Carrying a lower bound's operators from one molecule to another: 6 electrons in 5 orbitals of triplet nitrosomethane with its N–O bond stretched to 2.35 Å

Triplet nitrosomethane (CH₃NO, SMILES CN=O), with its N–O bond stretched from 1.23 to 2.35 Å. Its heavy atoms lie in the xy plane. We keep 6 electrons in 5 atom-centred combinations of ROHF/6-31G orbitals of the triplet, and freeze the other 18. They are 1 = pz(O), 2 = p(N→O), 3 = p(O→N), 4 = pz(N), 5 = p(O).

Let a_p and b_p remove an up and a down electron from orbital p, and E_pq = a_p†a_q + b_p†b_q. Then H = Σ h_pq E_pq + ½ Σ (pq|rs) (E_pq E_rs − δ_qr E_ps) is defined by these rounded integrals, with h_pq = h_qp and (pq|rs) = (qp|rs) = (rs|pq). Any others are set to zero. That can drop small repulsion integrals. With that and the rounding, this H is only a model of the active space. Energies are in millihartree.
h11 = −3186, h22 = −1963, h33 = −3154, h44 = −1884, h55 = −3223, h14 = −2, h23 = −22, h25 = 1, h35 = 8
(11|11) = 786, (11|22) = 233, (11|33) = 689, (11|44) = 213, (11|55) = 719, (22|22) = 695, (22|33) = 262, (22|44) = 619, (22|55) = 234, (33|33) = 748, (33|44) = 235, (33|55) = 700, (44|44) = 685, (44|55) = 214, (55|55) = 813
(13|13) = 39, (15|15) = 40, (23|23) = 5, (24|24) = 35, (35|35) = 39
(11|14) = −4, (11|23) = −11, (11|35) = −2, (22|14) = −2, (22|23) = −17, (22|35) = −3, (33|14) = −2, (33|23) = −10, (33|35) = −2, (44|14) = −3, (44|23) = −17, (44|35) = −3, (55|14) = −3, (55|23) = −12, (55|35) = −3
(13|24) = 2

E₀ is the lowest energy of this finite-basis H for 6 electrons with total spin 1. ⟨H⟩ is linear in the moments γ_pq = ⟨E_pq⟩ and Γ(pq|rs) = ⟨E_pq E_rs⟩ − δ_qr γ_ps, the spin-free one- and two-electron reduced density matrices (RDMs). As H is real, we can take the state to be real, with γ_pq = γ_qp and Γ(pq|rs) = Γ(rs|pq) = Γ(qp|sr). Minimizing ⟨H⟩ over all values of the moments that meet a chosen set of necessary conditions is a semidefinite program, and gives a lower bound (the variational 2-RDM method, or bootstrap).

Our operators are the excitations E_pq, the triplet excitations M_pq = √6 b_p†a_q, the singlet pairs S_pq = b_q a_p + b_p a_q, the triplet pairs T_pq = √6 a_q a_p, the hole pairs S† and T†, and c_p = √2 a_p and c†. The square roots only clear fractions. Averaging a state over all directions of its spin leaves γ and Γ unchanged, so we always do so, for trial states too. Then γ and Γ determine the averages of our operators' products. Normal ordering gives
⟨E_pq†E_rs⟩ = δ_pr γ_qs + Γ(qp|rs)
⟨M_pq†M_rs⟩ = 3δ_pr γ_qs − Γ(qp|rs) − 2Γ(qs|rp)
⟨S_pq†S_rs⟩ = Γ(pr|qs) + Γ(ps|qr)
⟨T_pq†T_rs⟩ = Γ(pr|qs) − Γ(ps|qr)
For holes, add 2δ_pq w_rs + 2δ_rs w_pq − δ_ps w_rq − δ_rq w_ps to each Γ(pq|rs), where w = δ − γ.

The N-representability conditions that we impose are:
- Sum rules, two for the number of electrons and one for the total spin: Σ γ_pp = 6, Σ_r Γ(pq|rr) = 5γ_pq and Σ Γ(pq|qp) = −10.
- Box bounds: 0 ≤ γ_pp ≤ 2, 0 ≤ Γ(pp|qq) ≤ 4, and any other γ is within ±1 and Γ within ±2.
- ⟨A†A⟩ ≥ 0 for each single operator A above.
- The square O†O has ⟨O†O⟩ ≥ 0 for every real combination O of the operators in a chosen basis, so that their moment matrix ⟨A†B⟩ is positive semidefinite. It has a block for each type of operator, and the constant 1 counts as type E. Complete blocks give the P (S, T), Q (S†, T†) and G (E, M) conditions.

This H is small enough to diagonalize, so we do that first. To make a trial state, we take the main kets of the exact lowest state, and optimize and round their amplitudes. This trial state, which we don't normalize, gives an upper bound. In its kets, pq creates the singlet pair a_p†b_q† + a_q†b_p†, pp creates a_p†b_p†, and a lone p creates a_p†.
ψ = 10|11 23 4 5⟩ + 5|11 33 4 5⟩ + 5|11 45 2 3⟩ + 2|11 22 4 5⟩
Its energy is U ≈ −10030.939, and its correlation energy, counted from the determinant of its most occupied natural orbitals, is 115. The orbitals hold 2.00, 0.92, 1.08, 1.00 and 1.00 electrons. By the gap we mean U minus the lower bound, and by a gain or loss a rise or fall of the lower bound. We also solve with complete blocks beforehand, and use that bound and E₀ to judge our progress and decide when to stop.

We start from 21 operators, and add 8 by a quick search that, after each solve, takes the candidate with the highest estimated gain per operator. That gives this basis:
Block E: 1, E11, E15, E22, E23, E32, E44, E51, E55
Block M: M11, M15, M51, M55
Block S: S11, S15, S22, S23, S44, S55
Block S†: S11†, S15†, S33†, S55†
Block T: T15
Block T†: T15†
Block c: c1, c5
Block c†: c1†, c5†
The bound is then −10152.6.

At each step we look for single operators or small groups that would rule out the current minimizer, and shortlist them, mainly by cheap estimates that use ψ. We try each candidate by solving again, and keep the one that raises the bound most per operator. Those that we show or work through are picked afterwards: the winner, and a sample that favours large gains and violations. Choices are made before rounding, and ties or very near ties are broken arbitrarily. Gains, losses and computed bounds follow from the rounded gaps, so a very small gain or loss shows as zero. Moments, matrix entries, weights and other diagnostics are each rounded from unrounded values, so they can disagree in the last digits, or show as zero when small. Numbers are computed in floating point unless they are called proved. Proved bounds are rounded outwards, and the windows between them come from the printed numbers, as do percentages. By the minimizer we mean the optimal moments, taken near their analytic centre if they aren't unique.

The dual solution is a certificate: it writes ⟨H⟩ as the bound plus nonnegative terms, such as weighted squares. A term's slack is its value in ψ, so the slacks add up to the gap and show where the bound, or ψ, falls short. In a tight certificate, an operator's square can therefore have a large weight only if the operator nearly annihilates ψ. A certificate's split into squares isn't unique, so squares that we quote in different places can come from different splits.

Step 1. The gap is 121.7. We try 44 candidates, and show 8.
(a) The minimizer has Γ(23|23) = −0.82 (0.07 in ψ; coefficient 5 in ⟨H⟩, counting every term with this moment), γ22 = 0.90, γ33 = 1.10, Γ(22|22) = 0.08 and Γ(33|33) = 0.21. For O = S33† + 0.8 S22†,
⟨O†O⟩ = [4 − 4γ33 + 2Γ(33|33)] + 0.64[4 − 4γ22 + 2Γ(22|22)] + 3.2Γ(23|23) = 0.02 + 0.36 − 2.62 = −2.24, against 0.52 in ψ.
Adding S22† gains 14.2.
(b) The minimizer has γ23 = 0.72 (0.50 in ψ; coefficient −44 in ⟨H⟩), γ33 = 1.103 (1.075 in ψ), Γ(22|33) = 0.90, Γ(23|32) = 0.90, Γ(23|33) = 0.42 and Γ(33|33) = 0.209. For O = S33† + 0.3 S23†,
⟨O†O⟩ = [4 − 4γ33 + 2Γ(33|33)] + 0.09[2 − γ22 − γ33 + Γ(22|33) + Γ(23|32)] + 0.6[2Γ(23|33) − 2γ23] = 0.006 + 0.162 − 0.360 = −0.192, against 0.014 in ψ.
Adding S23† gains 3.5.
(c) The minimizer has Γ(11|14) = 2 (0.00 in ψ; coefficient −8 in ⟨H⟩), γ11 = 2.00, Γ(11|11) = 2.00, Γ(11|44) = 2.00 and Γ(14|41) = −1.00. For O = M11 + 0.8 M41,
⟨O†O⟩ = [3γ11 − 3Γ(11|11)] + 0.64[3γ11 − 2Γ(11|44) − Γ(14|41)] − 4.8Γ(11|14) = 0.00 + 1.92 − 9.60 = −7.68, against 1.9 in ψ.
Adding M41 would constrain Γ(11|14) and Γ(14|55), whose box-bound terms have slack 8 + 4 = 12. It gains 6.6.
Gains from other candidates: E35 → 7.3; S14 → 7.6; S33 → 19.6; c2 and c3 → 2.9; c4† → 2.5.
We keep S33, which takes a singlet pair from p(O→N). To see why S33 and S23 go together, note that S33|11 33 4 5⟩ = S23|11 23 4 5⟩. These kets have amplitudes 5 and 10 in ψ, so they cancel in S33 − 0.5 S23. Its square averages to 0 in ψ, against 0.36 for S33 alone. The new certificate has S33 in the square of S22 + 0.49 S33 − 0.36 S23, with weight 16, and its cross terms with S33 supply −11 of the coefficient −20 of Γ(23|33) in ⟨H⟩.

In tables, O combines the new operators, and perhaps some already in the basis, so that its square has a negative average at the minimizer.

Steps 2 to 5, showing only what we keep:
step | gap | add | O | ⟨O†O⟩ | in ψ | gain
2 | 102.1 | E53 | E53 − 0.9 E55 | −4.4 | 1.0 | 13.2
3 | 88.9 | E14, E33, E41 | E44 − 0.8 E41 − 0.7 E14 − 0.4 E33 | −7.2 | 1.0 | 34.2
4 | 54.7 | E13, E24, E42 | E13 + 0.7 E24 + 0.7 E42 | −5.4 | 0.14 | 15.5
5 | 39.2 | S23† | S11† − 0.6 S23† | −1.0 | 0.52 | 3.4

With 9 operators added, the gap is 35.8. We stop here, and accept this gap against the 17.40 that complete blocks would leave. We try removing each operator in turn, and drop 16 that add little. We keep these, with a gap of 35.8:
Block E: 1, E11, E13, E14, E22, E23, E24, E32, E33, E41, E42, E44, E53
Block S: S11, S22, S23, S33, S44
Block S†: S11†, S23†, S33†, S55†

The sum-of-squares certificate for the conditions that we chose, rounded to rational numbers and verified in exact arithmetic, proves E₀ ≥ −10066.8. These are some of its main squares:
weight | operator | slack
462 | E44 + 0.91 E22 − 0.15 E23 − 1.86 + … | 7.0
37 | E22 + 0.46 E32 − 0.23 E33 − 0.9 + … | 2.6
22 | S22 + 0.34 S44 + 0.34 S33 − 0.26 S23 | 0.4
14 | S33† + 0.41 S23† | 0.9
Note that E44|11 23 4 5⟩ = |11 23 4 5⟩. So this ket of ψ is annihilated by E44 − 1. Its square averages to 0 in ψ, against 1.0 for E44 alone.
Note that E22|11 23 4 5⟩ = |11 23 4 5⟩. So this ket of ψ is annihilated by E22 − 1. Its square averages to 0.10 in ψ, against 1.0 for E22 alone.
Note that S22|11 22 4 5⟩ = S23|11 23 4 5⟩. These kets have amplitudes 2 and 10 in ψ, so they cancel in S22 − 0.2 S23. Its square averages to 0 in ψ, against 0.057 for S22 alone.

With the trial state, we have proved −10066.8 ≤ E₀ ≤ −10030.9, a window of 35.9, or 31% of ψ's correlation energy. Our earlier diagonalization gave E₀ ≈ −10032.2, so the lower bound is off by 34.6 and the upper by 1.3.

The next molecule: AsH, with its nuclei 2.25 Å apart along z. We keep 6 electrons in 5 atom-centred combinations of ROHF/def2-TZVP orbitals of the triplet, and freeze the other 28. They are 1 = s(As), 2 = s(H), 3 = p(As→H), 4 = px(As), 5 = py(As). We choose molecules whose active orbitals, when localized, have the same pattern of σ and π bonds, if any. We number each one's orbitals to match the last as well as we can, by their integrals and mean-field density, and carry each operator over by those numbers. H now has these integrals:
h11 = −2420, h22 = −1629, h33 = −1997, h44 = −1945, h55 = −1945, h12 = −34, h13 = −140, h23 = −86
(11|11) = 460, (11|22) = 212, (11|33) = 390, (11|44) = 400, (11|55) = 400, (22|22) = 664, (22|33) = 275, (22|44) = 214, (22|55) = 214, (33|33) = 410, (33|44) = 351, (33|55) = 351, (44|44) = 395, (44|55) = 349, (55|55) = 395
(12|12) = 2, (13|13) = 74, (14|14) = 86, (15|15) = 86, (23|23) = 8, (34|34) = 24, (35|35) = 24, (45|45) = 23
(11|12) = 4, (11|13) = −15, (11|23) = −14, (22|12) = −13, (22|13) = 49, (33|12) = 2, (33|13) = 36, (44|13) = 10, (44|23) = −7, (55|13) = 10, (55|23) = −7
(12|13) = −8, (13|23) = 11, (14|34) = 10, (15|35) = 10

As before, we first diagonalize H, solve with complete blocks, and make a trial state:
ψ = 100|11 23 4 5⟩ + 56|11 22 4 5⟩ + 45|11 33 4 5⟩ + 13|11 34 2 5⟩ − 13|11 35 2 4⟩ − 5|12 33 4 5⟩ − 5|22 33 4 5⟩ − 3|13 22 4 5⟩
Its energy is U ≈ −7777.031, and its correlation energy, counted from the determinant of its most occupied natural orbitals, is 42. The orbitals hold 1.99, 1.05, 0.95, 1.00 and 1.00 electrons, each rounded separately.

With the same 22 operators, the bound is −8213 and the gap is 436. This is what removing some of them would lose, for the last H and for this one:
operator | loss before | loss now
E13 | 15.5 | 505
E22 | 780 | 236
E41 | 23.8 | 71
E44 | 782 | 0
E53 | 13.0 | 0
S11 | 2.3 | 6
S22 | 26.3 | 16
S11† | 116.1 | 228

Step 1. The gap is 436. We try 22 candidates, and show 10.
Slack in each block or other part of the certificate, leaving out any that rounds to zero: box bounds 382, single operators 19, E 27, S 4, S† 4.
Terms with most slack, taking at most one from each block: 30(2 − Γ(12|22)) has 59; 48(1 − γ12) has 48.
The off-diagonal moments that lower the minimizer's energy most, relative to ψ, are γ12 = 1 (0.01 in ψ; coefficient −68 in ⟨H⟩), γ13 = 0.25 (0.03 in ψ; coefficient −280 in ⟨H⟩), Γ(12|22) = 2 (0.03 in ψ; coefficient −26 in ⟨H⟩) and Γ(45|45) = −2 (0.00 in ψ; coefficient 23 in ⟨H⟩).
add | O | ⟨O†O⟩ | in ψ | gain
E12 | E12 − E13 | −5.7 | 0.01 | 133
E15 | E15 + E53 | −4.0 | 0.28 | 40
E34 | E14 + E34 | −3.8 | 0.31 | 76
S12 | S12 − S22 | −6.4 | 1.5 | 58
S13, S55 | S44 + S55 + 0.9 S13 | −21 | 0.8 | 121
S55 | S44 + S55 | −7.5 | 0 | 46
S12† | S11† + S12† | −12 | 0 | 14
S13†, S44† | S13† + S44† + S55† | −24 | <0.1 | 149
S22† | S11† − S22† − 0.6 S23† | −1.5 | <0.01 | 10
T12†, T13† | T12† + T13† | −5.7 | 0 | 46
We keep E12, which moves an electron from s(H) to s(As). Since E12 puts an electron into the nearly full s(As), it nearly annihilates ψ, and its square averages to only 0.0080 there. The new certificate has E12 in the square of E12 − 0.18 E22 − 0.11 E13 − 0.52 + …, with weight 72, and its cross terms with E12 supply all of the coefficient −16 of Γ(12|31) in ⟨H⟩.

Step 2. The gap is 303. We try 23 candidates, and show 9.
Slack by part: box bounds 206, single operators 18, E 67, S 7, S† 5.
Terms with most slack: 23(2 + Γ(45|45)) has 46; 20(2 + Γ(14|34)) has 40; 20(2 + Γ(15|35)) has 40.
Off the diagonal, the energy is lowered most by γ13 = 0.35 (0.03 in ψ; coefficient −280 in ⟨H⟩), Γ(45|45) = −2 (0.00 in ψ; coefficient 23 in ⟨H⟩), γ12 = 0.63 (0.01 in ψ; coefficient −68 in ⟨H⟩) and Γ(14|34) = −2 (0.00 in ψ; coefficient 20 in ⟨H⟩).
add | O | ⟨O†O⟩ | in ψ | gain
E15 | E15 + E53 | −3.9 | 0.28 | 40
E31 | E13 + 0.6 E31 − 0.5 E32 | −0.41 | 0.77 | 14
E43 | E14 + E43 | −3.8 | 0.28 | 73
M15, M53 | M15 − 0.9 M53 | −8.8 | 1.3 | 34
M45, M54 | M45 − M54 | −8.3 | 4.0 | 32
S55 | S44 + S55 | −6.9 | 0 | 43
S12† | S12† − 0.9 S33† − 0.7 S23† | −1.6 | 0.05 | 7
S44† | S44† + S55† | −7.7 | 0 | 80
S13†, S44† | S13† + S44† + S55† | −24 | <0.1 | 160
We keep S44†, which puts a singlet pair into px(As).

Step 3. The gap is 222.8. We try 23 candidates, and show 11.
Slack by part: box bounds 160, single operators 17, E 41, S 1, S† 4.
Terms with most slack: 20(2 + Γ(14|34)) has 40; 20(2 + Γ(15|35)) has 40; 20(2 + Γ(14|43)) has 40.
(a) The minimizer has γ12 = 0.52 (0.01 in ψ; coefficient −68 in ⟨H⟩). For A = T13† and B = T23†,
⟨A†A⟩ = 6 − 3γ11 − 3γ33 + Γ(11|33) − Γ(13|31) = 0
⟨A†B⟩ = −3γ12 + Γ(12|33) − Γ(13|32) = −1.39, ⟨B†B⟩ = 6 − 3γ22 − 3γ33 + Γ(22|33) − Γ(23|32) = 0
So O = A + B has ⟨O†O⟩ = −2.8, against 0.06 in ψ.
Adding T13† and T23† gains 31.9.
(b) The minimizer has Γ(14|43) = −2 (−0.01 in ψ; coefficient 20 in ⟨H⟩), γ44 = 1.07, Γ(14|41) = −1.00 and Γ(34|43) = −0.93. For O = E14 + E34,
⟨O†O⟩ = [γ44 + Γ(14|41)] + [γ44 + Γ(34|43)] + 2Γ(14|43) = 0.07 + 0.14 − 4.00 = −3.79, against 0.31 in ψ.
Adding E34 would constrain Γ(14|34) and Γ(14|43), whose box-bound terms have slack 40 + 40 = 80. It gains 72.6.
(c) The minimizer has Γ(14|34) = −2 (0.00 in ψ; coefficient 20 in ⟨H⟩), γ11 = 1.86, γ33 = 0.93, Γ(11|33) = 1.58, Γ(13|31) = −0.79 and Γ(44|44) = 0.16. For O = S13† + S44†,
⟨O†O⟩ = [2 − γ11 − γ33 + Γ(11|33) + Γ(13|31)] + [4 − 4γ44 + 2Γ(44|44)] + 4Γ(14|34) = 0.00 + 0.04 − 8.00 = −7.96, against less than 0.01 in ψ.
Adding S13† would constrain Γ(14|34) and Γ(15|35), whose box-bound terms have slack 40 + 40 = 80. It gains 80.1.
Gains from other candidates: E31 → 9.5; E43 → 69.8; M14 and M43 → 34.6; M15 and M53 → 34.6; S12 → 10.2; S13 → 42.7; S12† → 8.4; S22† → 12.3.
We keep S13†, which puts a singlet pair into s(As) and p(As→H). Note that S13†|13 22 4 5⟩ = −S33†|11 22 4 5⟩. These kets have amplitudes −3 and 56 in ψ, so they cancel in S13† − 0.054 S33†. Its square averages to less than 0.000001 in ψ, against 0.0017 for S13† alone. The new certificate has S13† in the square of S13† + 0.15 S44† + 0.15 S55† − 0.07 S33† + …, with weight 34, and its cross terms with S13† supply all of the coefficient 20 of Γ(15|35) in ⟨H⟩.

Steps 4 to 9, showing only what we keep:
step | gap | add | O | ⟨O†O⟩ | in ψ | gain
4 | 142.7 | E34 | E14 + E34 | −3.8 | 0.31 | 37.8
5 | 104.9 | E51 | E53 + 0.8 E51 | −2.1 | 0.95 | 28.3
6 | 76.6 | S22† | S13† − 0.9 S22† | −1.8 | 0.27 | 30.0
7 | 46.6 | T12†, T23† | T12† − T23† | −1.7 | 0.06 | 16.1
8 | 30.5 | E21 | E22 − 0.9 E12 − 0.5 E23 − 0.3 E11 − 0.3 E21 | −0.064 | 0.085 | 3.8
9 | 26.71 | E43 | E43 − 0.6 E42 | −0.68 | 0.066 | 1.90

With 10 operators added, the gap is 24.81. We stop here to keep the program small. We try removing each operator in turn, and drop E41, E44, S11 and S44, which add little. The gap is then 25.17.

The sum-of-squares certificate for the conditions that we chose, rounded to rational numbers and verified in exact arithmetic, proves E₀ ≥ −7802.20. These are some of its main squares:
weight | operator | slack
221 | E22 − 0.32 E23 + 0.28 E32 − 0.81 + … | 0.7
68 | E12 + 0.22 E32 + 0.1 E23 − 0.13 + … | 1.0
24 | S22† + 0.68 S23† + 0.27 S33† + 0.04 S13† + … | 0.003
11 | S22 − 0.85 S23 + 0.44 S33 | 0.2

With the trial state, we have proved −7802.20 ≤ E₀ ≤ −7777.03, a window of 25.17, or 60% of ψ's correlation energy. Our earlier diagonalization gave E₀ ≈ −7777.12, so the lower bound is off by 25.08 and the upper by 0.09.

The next molecule: SeH⁺, with its nuclei 3.10 Å apart along z. We keep 6 electrons in 5 atom-centred combinations of ROHF/def2-TZVP orbitals of the triplet, and freeze the other 28. They are 1 = s(Se), 2 = s(H), 3 = p(Se→H), 4 = px(Se), 5 = py(Se). H now has these integrals:
h11 = −3040, h22 = −1521, h33 = −2474, h44 = −2511, h55 = −2511, h12 = −8, h13 = −72, h23 = −12
(11|11) = 496, (11|22) = 166, (11|33) = 429, (11|44) = 450, (11|55) = 450, (22|22) = 666, (22|33) = 195, (22|44) = 166, (22|55) = 166, (33|33) = 429, (33|44) = 386, (33|55) = 386, (44|44) = 454, (44|55) = 400, (55|55) = 454
(13|13) = 90, (14|14) = 99, (15|15) = 99, (23|23) = 3, (34|34) = 25, (35|35) = 25, (45|45) = 27
(11|13) = −14, (11|23) = −7, (22|12) = −6, (22|13) = 31, (22|23) = −9, (33|13) = 22, (33|23) = −3, (44|13) = 4, (44|23) = −5, (55|13) = 4, (55|23) = −5
(12|13) = −4, (13|23) = 5, (14|34) = 5, (15|35) = 5

As before, we first diagonalize H, solve with complete blocks, and make a trial state:
ψ = 100|11 23 4 5⟩ + 59|11 34 2 5⟩ + 29|11 45 2 3⟩ + 28|11 33 4 5⟩ + 9|11 22 4 5⟩ − 4|12 33 4 5⟩ − 2|14 33 2 5⟩ − |13 22 4 5⟩
Its energy is U ≈ −10290.763. The orbitals hold 2.00, 0.95, 1.05, 1.00 and 1.00 electrons.

With the same 28 operators, the bound is −10299.02 and the gap is 8.26. This is what removing some of them would lose, for the last H and for this one:
operator | loss before | loss now
1 | 2.85 | 0.62
E11 | 21.4 | 4.14
E12 | 71.7 | 34.4
E23 | 9.6 | 0.55
E32 | 63.5 | 24.1
E53 | 34.9 | 16.85
S22 | 2.43 | 7.75
S23† | 6.8 | 0.09
S55† | 306 | 322

If a square averages to −v at the minimizer, forcing it up to zero should raise the bound by about kv²/2, where k is its stiffness. A new operator often gains more than that, since it allows other squares too. One extra solve gives the stiffness of every square: 1/k = gᵀ(∇²Φ)⁻¹g, where g is the gradient of that average with respect to the independent moments, and Φ = −μ Σ log det is the interior-point solver's barrier, summed over the blocks and scalar inequalities, at the central path's point with μ = gap/200. These estimates can be a poor guide, so we leave them out at steps where box bounds account for much of the gap, and out of a step's table, or its set of worked examples, if that has an estimate far above the gap.

Step 1. The gap is 8.26. We try 23 candidates, and show 10.
(a) The minimizer has Γ(11|13) = 0.063 (0.037 in ψ; coefficient −28 in ⟨H⟩). For A = M11 and B = M31,
⟨A†A⟩ = 3γ11 − 3Γ(11|11) = 0
⟨A†B⟩ = −3Γ(11|13) = −0.19, ⟨B†B⟩ = 3γ11 − 2Γ(11|33) − Γ(13|31) = 2.77
So O = A + 0.07B has ⟨O†O⟩ = −0.013, against 0.0040 in ψ.
Adding M11 and M31 would give the enlarged matrix the lowest eigenvalue −0.013, whose eigenvector's square has stiffness 3500, which suggests a gain of 0.30. They gain 0.21.
(b) The minimizer has Γ(25|52) = −0.92 (0.22 in ψ; coefficient 0 in ⟨H⟩), γ22 = 0.92, γ23 = 0.51, γ33 = 1.08, Γ(25|53) = 0 and Γ(35|53) = −1.00. For O = E52 − 0.9 E53,
⟨O†O⟩ = [γ22 + Γ(25|52)] + 0.81[γ33 + Γ(35|53)] − 1.8[γ23 + Γ(25|53)] = 0.00 + 0.06 − 0.92 = −0.86, against 0.76 in ψ.
Adding E52 would give eigenvalue −0.50 and stiffness 0.021, so we expect less than 0.01. It gains 0.00. The new minimizer satisfies this square mainly by moving Γ(25|53) from 0 to −0.51.
(c) The minimizer has Γ(22|23) = 0.122 (0.088 in ψ; coefficient −18 in ⟨H⟩) and Γ(12|22) = 0.040 (0.010 in ψ; coefficient −12 in ⟨H⟩). For A = S22, B = S23 and C = S12,
⟨A†A⟩ = 2Γ(22|22) = 0.033
⟨A†B⟩ = 2Γ(22|23) = 0.244, ⟨B†B⟩ = Γ(22|33) + Γ(23|32) = 1.81
⟨A†C⟩ = 2Γ(12|22) = 0.080, ⟨B†C⟩ = Γ(12|23) + Γ(13|22) = −0.06, ⟨C†C⟩ = Γ(11|22) + Γ(12|21) = 0.93
So O = A − 0.14B − 0.1C has ⟨O†O⟩ = −0.0082, against 0.0060 in ψ.
Adding S12 would give eigenvalue −0.0087 and stiffness 4800, so we expect 0.18. It gains 0.40.
Gains from other candidates: E31 → 0.14; E41 → 0.01; M22, M33 and M44 → 0.49; S55 → 0.00; S12† → 0.02; T12 and T23 → 0.03; T13† → 0.08.
We keep S12, which takes a singlet pair from s(Se) and s(H). The new certificate has S12 in the square of S22 − 0.14 S23 − 0.04 S12 + …, with weight 116.

Step 2. The gap is 7.86. We try 38 candidates, and show 4.
Slack by part: single operators 2.4, E 3.8, S 0.1, S† 0.1, T† 1.5.
Off the diagonal, the energy is lowered most by Γ(11|23) = 1.02 (0.73 in ψ; coefficient −14 in ⟨H⟩), γ23 = 0.51 (0.36 in ψ; coefficient −24 in ⟨H⟩) and γ13 = 0.061 (0.037 in ψ; coefficient −144 in ⟨H⟩).
Gains from some candidates: E52 → 0.00; M22, M33 and M44 → 0.51; M42 and M43 → 0.00; S25 and S35 → 0.00.
A larger group can help where its members can't. So when progress is slow, we may also add many of a block's operators at once, and repeatedly drop those that the certificate needs least. Of the groups along the way that are small enough for one step (never over 14) and keep over 15% of the gain that the pruning starts with, we take the one that gains most per operator. Blocks that are hardly violated or lack fewer than four operators are left out. A dash means that the operators added gain too little to be worth pruning, or that pruning left no such group.
block | lowest eigenvalue if complete | missing operators | gain from all | group left by pruning | its gain | per operator
E | −0.50 | 10 | 4.64 | E15, E25, E35, E52 | 4.53 | 1.13
M | −1.4 | 25 | 4.06 | M13, M33, M44, M55 | 2.46 | 0.62
S | −0.49 | 11 | 0.09 | – | – | –
S† | −0.33 | 8 | 3.19 | S12†, S14†, S15†, S34†, S35† | 3.19 | 0.64
T | −0.15 | 10 | 0.06 | – | – | –
T† | −0.21 | 8 | 0.01 | – | – | –
c† | −0.00017 | 5 | 0.01 | – | – | –
We keep E15, E25, E35 and E52.

With 5 operators added, the gap is 3.33. We stop here, and accept this gap against the 2.495 that complete blocks would leave. We try removing each operator in turn, and drop E51 and S33, which add little. The gap is then 3.37.

The sum-of-squares certificate for the conditions that we chose, rounded to rational numbers and verified in exact arithmetic, proves E₀ ≥ −10294.13. These are some of its main squares:
weight | operator | slack
134 | S22 − 0.12 S23 − 0.04 S12 | 0.08
36 | S22† + 0.37 S23† + … | 0.05
8.4 | E43 − 0.31 E42 + … | 0.14
8.4 | E53 − 0.31 E52 + … | 0.15

With the trial state, we have proved −10294.13 ≤ E₀ ≤ −10290.76, a window of 3.37. Our earlier diagonalization gave E₀ ≈ −10291.04, so the lower bound is off by 3.09 and the upper by 0.28.

Here is a summary, with the gap that each H has if we give it the final basis, or complete blocks:
molecule | gap at first | added | dropped | kept | gap then | with the final basis | with complete blocks
1 | 121.7 | 9 | 16 | 22 | 35.8 | 810 | 17.40
2 | 436 | 10 | 4 | 28 | 25.17 | 13.09 | 2.681
3 | 8.26 | 5 | 2 | 31 | 3.37 | 3.37 | 2.495